Glauber dynamics of a soft Widom–Rowlinson mixture on the star lattice 3.12.12

Every site of the star lattice 3.12.12 (each site has 2 triangle bonds and 1 linking bond) has a particle A or B, or none (0). A configuration's weight has a factor 1/4 per triangle bond that joins A to B, 1/2 per linking bond that joins A to B and 1/2 per particle. At rate 1 each site is redrawn given the rest. Bound the generator's least nonzero decay rate Δ, for all large periodic systems whose sides are multiples of 6 cells.

All bounds and ranges are rounded outwards (lower limits down, upper ones up). The percentage width comes from the printed bounds.

Dobrushin's bound. A one-site difference between two coupled copies heals at rate 1. It spreads to a neighbour no faster than its influence, the total variation by which it changes that neighbour's law. So Δ ≥ 1 − Σ influence. Throughout, outside neighbours are treated as independent, even if shared or adjacent, which only adds cases. A site's law, as one neighbour (the partner) changes, with one row for each value of its odds, up to symmetry:
other neighbours | odds A:0:B without the partner | odds if the partner is A, 0, B | influence
triangle bond:
triangle 0, linking 0 | 1:2:1 | 4:8:1, 1:2:1, 1:8:4 | 3/13
triangle 0, linking A | 2:4:1 | 8:16:1, 2:4:1, 1:8:2 | 63/275
triangle A, linking B | 2:8:1 | 8:32:1, 2:8:1, 1:16:2 | 111/779
triangle A, linking 0 | 4:8:1 | 16:32:1, 4:8:1, 1:8:1 | 111/490
triangle A, linking A | 8:16:1 | 32:64:1, 8:16:1, 2:16:1 | 414/1843
linking bond:
triangle AB | 1:8:1 | 2:16:1, 1:8:1, 1:16:2 | 1/19
triangle 00 | 1:2:1 | 2:4:1, 1:2:1, 1:4:2 | 1/7
triangle A0 | 4:8:1 | 8:16:1, 4:8:1, 2:8:1 | 38/275
triangle AA | 16:32:1 | 32:64:1, 16:32:1, 8:32:1 | 536/3977
Here 1 − (2·3/13 + 1·1/7) gives Δ ≥ 36/91.

Pairs. Minus the generator is a sum H of projectors hₓ = 1 − (conditional average over site x), which commute unless adjacent, so H² ≥ H + Σ{h,h′} over bonds. Also {h,h′} ≥ −c(h + h′), with c the two sites' maximal correlation given the rest. The largest distinct values:
bond | their odds without each other | joint weights | c²
triangle | 1:2:1, 1:2:1 | [[4,8,1], [8,16,8], [1,8,4]] | 9/169
linking | 1:2:1, 1:2:1 | [[2,4,1], [4,8,4], [1,4,2]] | 1/49
So the largest c on each bond equals the largest influence, and this gains nothing on Dobrushin.

The coefficient of h may depend on the other sites, which h leaves alone. An exact check shows {h,h′} + ah + a′h′ ≥ 0 with these a, listed by the site's odds without its partner, for partner A, 0, B:
linking bond: 16:32:1 → 0.04, 0.08, 0.34; 4:8:1 → 0.05, 0.08, 0.34; 1:8:1 → 0.1, 0.07, 0.1; 1:8:4 → 0.34, 0.08, 0.05; 1:32:16 → 0.34, 0.08, 0.04; 1:2:1 → 0.15, 0.15, 0.15
triangle bond: 8:16:1 → 0.27, 0.2, 0.32; 4:8:1 → 0.25, 0.21, 0.25; 2:8:1 → 0.12, 0.14, 0.15; 2:4:1 → 0.33, 0.21, 0.09; 1:2:1 → 0.28, 0.21, 0.28; 1:4:2 → 0.09, 0.21, 0.33; 1:8:2 → 0.15, 0.14, 0.12; 1:8:4 → 0.25, 0.21, 0.25; 1:16:8 → 0.32, 0.2, 0.27
Over its bonds, a site's a add up, for example, to 0.08 + 0.21 + 0.28 = 0.57 amid triangle A0, linking 0; 0.34 + 0.14 + 0.09 = 0.57 amid triangle A0, linking B; 0.15 + 2·0.21 = 0.57 amid triangle 00, linking A; 0.15 + 2·0.21 = 0.57 amid triangle 00, linking 0; 0.15 + 2·0.21 = 0.57 amid triangle 00, linking B; 0.34 + 0.09 + 0.14 = 0.57 amid triangle 0B, linking A; 0.08 + 0.28 + 0.21 = 0.57 amid triangle 0B, linking 0; 0.05 + 0.33 + 0.2 = 0.58 amid triangle 0B, linking B. The largest possible sum is 0.58, so Δ ≥ 0.42.

Clusters. A semidefinite program shares the products in H² among the bonds and the connected sets of k sites, so that each set's Σb{h,h′} + Σah is ≥ 0 for every boundary. Then Δ ≥ 1 − Σa, summed over the sets that contain a site.
k | shapes | boundary cases | Δ ≥ (each a constant) | Δ ≥ (each a depends on the neighbours) | unknowns in the latter | seconds
2 | 2 | 66 | 0.395 | 0.443 | 45 | 0.07
3 | 2 | 238 | 0.475 | 0.506 | 139 | 3
Without the positive products of non-neighbours, k = 3 gives 0.501.

Upper bound. Δ ≤ ⟨H²⟩/⟨H⟩ for any test function. Take Σεₓuₓ, with u = 1, 0, −1 on A, 0, B and ε of one sign. With dₓ = hₓuₓ, the ratio is 1 + 2Σ_bonds Re(ε*ε′)⟨dd′⟩/Σ_sites |ε|²⟨d²⟩. Each average lies between its extremes over all boundary conditions of a surrounding patch:
patch | ⟨d²⟩ | ⟨dd′⟩ triangle | ⟨dd′⟩ linking | Δ ≤
6 sites (0.02 s) | 0.343 to 0.369 | −0.0687 to −0.06 | −0.04 to −0.0363 | 0.577
10 sites (0.05 s) | 0.35 to 0.354 | −0.0634 to −0.0619 | −0.038 to −0.0369 | 0.547
12 sites (0.2 s) | 0.352 to 0.354 | −0.0631 to −0.0627 | −0.0379 to −0.037 | 0.542
Per cell, the last is 1 + (−12·0.0627 − 6·0.037)/(6·0.354). So 0.506 ≤ Δ ≤ 0.542, a width of 6.6% of the upper bound.